Free energy of an eight-vertex model on the square lattice

Each edge of the infinite square lattice is empty (0) or carries a bond (1). A vertex has Boltzmann weight 3 with no bond; 1 with two bonds in line or two bonds at a right angle; 2 with four bonds; and is otherwise forbidden. Bound κ = lim Z^(1/N), where Z sums these weights on a rectangle of N vertices, with the outgoing edges free. The free energy per vertex is −kT ln κ.

Bounds are rounded outwards (lower ones down, upper ones up), and the gaps between them come from the printed numbers.

Let λₙ and μₙ be the growth factors of Z per row on an open strip and on a cylinder, with rows of n vertices. Building Z column by column instead uses a matrix S that is symmetric, because the weights are mirror symmetric. Rayleigh's principle for S, with half of a strip as trial vector, gives κ^(n−m) ≥ λₙ/λₘ for even m < n, and tr Sⁿ gives κⁿ ≤ μₙ for even n (Calkin–Wilf).

Each growth factor is the top eigenvalue of a transfer matrix T, in which a row stands for the n edges that lead to the next. Rows equivalent under spatial symmetry form one class. Entry (i, j) sums the weights of all rows of class j that can follow one of class i. Rows that are forbidden, or that nothing can follow, are left out.

With no vertices a row is one free edge, so λ₀ = 2.
Strip of 1, on 0, 1: T = [4 2; 2 3], so λ₁ = (7 + √17)/2 ≈ 5.5616.
Strip of 2, on 00, 01, 11: T = [10 8 2; 4 7 3; 2 6 5] has the characteristic factor x³ − 22x² + 101x − 78, so λ₂ ≈ 15.988.
Cylinder of 2, joined both ways round, on 00, 01, 11: T = [10 0 2; 0 7 0; 2 0 5] has the characteristic factor x² − 15x + 46, so μ₂ = (15 + √41)/2 ≈ 10.702.
Strip of 3, on 000, 001, 010, 011, 101, 111: T = [28 20 6 8 4 2; 10 15 4 9 5 3; 6 8 11 10 2 3; 4 9 5 10 3 5; 4 10 2 6 7 4; 2 6 3 10 4 9] maps (29, 16, 13, 11, 10, 9) to (1356, 758, 602, 510, 474, 424), so 602/13 ≤ λ₃ ≤ 474/10. Numerically, λ₃ ≈ 46.884.
Cylinder of 3, on 000, 001, 011, 111: T = [28 0 12 0; 0 19 0 3; 4 0 13 0; 0 9 0 9] has the characteristic factor x² − 41x + 316, so μ₃ = (41 + √417)/2 ≈ 30.710.
Strip of 4, on 0000, 0001, 0010, 0011, 0101, 0110, 0111, 1001, 1011, 1111: T = [82 56 24 20 12 10 8 10 8 2; 28 39 16 23 13 4 7 11 12 3; 12 16 39 15 15 9 12 4 7 3; 10 23 15 15 10 7 16 7 10 5; 6 13 15 10 15 5 11 5 10 4; 10 8 18 14 10 13 14 2 6 5; 4 7 12 16 11 7 16 3 9 9; 10 22 8 14 10 2 6 13 16 5; 4 12 7 10 10 3 9 8 16 6; 2 6 6 10 8 5 18 5 12 17] maps (33, 18, 12, 11, 8, 9, 7, 10, 7, 6) to (4632, 2472, 1709, 1514, 1108, 1231, 988, 1388, 940, 827), so 940/7 ≤ λ₄ ≤ 1709/12. Numerically, λ₄ ≈ 139.21.
Cylinder of 4, on 0000, 0001, 0011, 0101, 0111, 1111: T = [82 0 40 12 0 2; 0 55 0 0 19 0; 10 0 29 10 0 5; 6 0 20 15 0 4; 0 19 0 0 25 0; 2 0 20 8 0 17] has the characteristic factor x⁴ − 143x³ + 5377x² − 62453x + 210026, so μ₄ ≈ 91.344.

Each eigenvalue lies between a Rayleigh quotient and the largest ratio (Tv)ᵢ/vᵢ of a positive vector (Collatz–Wielandt), and what follows uses those enclosures unrounded, or the exact values. The table skips some odd n, takes the best m, and gives the least gap so far in ln κ over the estimated entropy, Δ ≈ 0.14 per vertex.
n | m | κ ≥ | κ ≤ | gap/Δ | time
1 | 0 | 2.7807 | – | – | <0.01 s
2 | 0 | 2.8273 | 3.2714 | 104% | <0.01 s
3 | 2 | 2.9324 | – | 78% | <0.01 s
4 | 2 | 2.9508 | 3.0916 | 33% | <0.01 s
5 | 4 | 2.9936 | – | 23% | <0.01 s
6 | 4 | 3.0020 | 3.0683 | 16% | <0.01 s
8 | 6 | 3.0271 | 3.0625 | 8.3% | <0.01 s
10 | 8 | 3.0408 | 3.0607 | 4.7% | 0.01 s
12 | 10 | 3.0488 | 3.0600 | 2.6% | 0.04 s
14 | 12 | 3.0534 | 3.0597 | 1.5% | 0.2 s
16 | 14 | 3.0560 | 3.0596 | 0.84% | 0.9 s

The trial vector may also weight the states 0, 1 along each side of the strip: (1, 0) lifts √(λ₂/λ₀) from 2.8273 to 3.0204, and (1, 0) lifts √(λ₄/λ₂) from 2.9508 to 3.0549.

Altogether 1.1171 ≤ ln κ ≤ 1.1183. With all weights raised to the powers 1 ∓ 0.1, μ₁₆ gives κ ≤ 2.7911 and κ ≤ 3.3862. As ln κ is convex in that power, chords to κ ≥ 3.0560 bound its slope, the mean log weight per vertex: 0.90 ≤ ⟨ln w⟩ ≤ 1.03. So the entropy has 0.08 ≤ ln κ − ⟨ln w⟩ ≤ 0.22.